A two-dimensional donor in a disc with a harmonic potential and a Robin wall: Temple and Lehmann bounds

In effective atomic units, H = −½∇² − 1/r + ½r² acts in the 2D continuum region r < 1, with ∂ψ/∂r = −0.25ψ at r = 1. States go as e^(imφ). Enclose E, the lowest level with m = 0. Levels are counted within that sector.

Bounds, including intermediate ones, are rounded outwards (lower ones down, upper ones up). Gaps and percentages come from the printed numbers.

If E < ρ ≤ E₂, the second level, then (H − E)(H − ρ) ≥ 0. That gives Temple's E ≥ ⟨H⟩ − variance/(ρ − ⟨H⟩) whenever ⟨H⟩ < ρ. A polynomial with one node whose local energy Hψ/ψ is proved to exceed 3.62 shows that E₂ does too. Rounding down, take ρ = 3.6.

Put r = x and write the radial function as f(x). On 0 < x < 1,
  Hf = [−x f″ − f′ − (2 − x³)f]/(2x).
The measure is x dx, and f needs f′(1) = −(1/4)f(1). In two dimensions ⟨H²⟩ diverges without the cusp f′(0) = −2f(0), so that is imposed too. The first three basis functions are
  f₁ = 1 − 2x + x²,  Hf₁ = −x + ½x² − x³ + ½x⁴
  f₂ = 13x² − 9x³,  Hf₂ = −26 + (55/2)x + 9x² + (13/2)x⁴ − (9/2)x⁵
  f₃ = 17x³ − 13x⁴,  Hf₃ = −(153/2)x + 87x² + 13x³ + (17/2)x⁵ − (13/2)x⁶
i, j | ⟨fᵢ, fⱼ⟩ | ⟨fᵢ, Hfⱼ⟩ | ⟨Hfᵢ, Hfⱼ⟩
1, 1 | 1/30 | −53/1680 | 1213/5040
1, 2 | 11/84 | −259/240 | −6793/15840
2, 2 | 817/168 | 1171/560 | 43423/880
1, 3 | 71/840 | −4841/5040 | −15853/18480
2, 3 | 121/28 | 19441/5544 | 78181/1386
3, 3 | 1409/360 | 151909/27720 | 1507529/18480

Alone, f₁ has ⟨H⟩ = −53/56 ≈ −0.95 and variance 6.325. Subtracting 6.325/4.55 ≈ 1.39 gives E ≥ −2.34.
The 2×2 secular equation 204560ε² − 280719ε − 1736579 = 0 has roots −2.3071 and 3.6796 (rounded up), so E ≤ −2.3071. Lehmann's vector, which maximizes the Temple bound, is near
  f = 33f₁ + f₂ = 33 − 66x + 46x² − 9x³,
  Hf = −26 − (11/2)x + (51/2)x² − 33x³ + 23x⁴ − (9/2)x⁵,
with ⟨H⟩ = −86931/41837 ≈ −2.078 and variance 1.367. Subtracting 1.367/5.678 ≈ 0.241 gives E ≥ −2.319.
The 3×3 secular equation ε³ − 22.3149ε² + 19.0557ε + 176.071 ≈ 0 has roots −2.3147, 3.6207 and 21.009 (rounded up), so E ≤ −2.3147. Lehmann's vector is near
  f = 78f₁ + 7f₂ − 2f₃ = 78 − 156x + 169x² − 97x³ + 26x⁴,
  Hf = −182 + (535/2)x − 72x² − 104x³ + (169/2)x⁴ − (97/2)x⁵ + 13x⁶,
with ⟨H⟩ ≈ −2.308940 and variance 0.03683. Subtracting 0.03683/5.909 ≈ 0.006233 gives E ≥ −2.31518.

More polynomials close the gap, which is given relative to Δ = E₂ − E ≈ 5.94:
functions | Ritz upper | Temple with Ritz's vector | Lehmann lower | gap/Δ | seconds
1 | −0.9 | −2.4 | −2.4 | 0.25 | 0.001
2 | −2.307 | −2.338 | −2.318 | 0.0019 | 0.004
3 | −2.31471 | −2.31518 | −2.31515 | 7.4e-5 | 0.003
4 | −2.314763 | −2.314780 | −2.314779 | 2.7e-6 | 0.006
6 | −2.3147642611 | −2.3147642653 | −2.3147642648 | 6.2e-10 | 0.009

At ρ = 3.6, raising the lower bound from −2.31515 to −2.3147642648 closes 88% of the 3-function gap.

Local-energy bounds on the lowest level at four values of m:
m | lower | upper
0 | −2.3148 | −2.3147
1 | 0.8484 | 0.8485
2 | 4.1002 | 4.1003
3 | 8.4260 | 8.4261
So E lies below every level of m = 1, 2 and 3.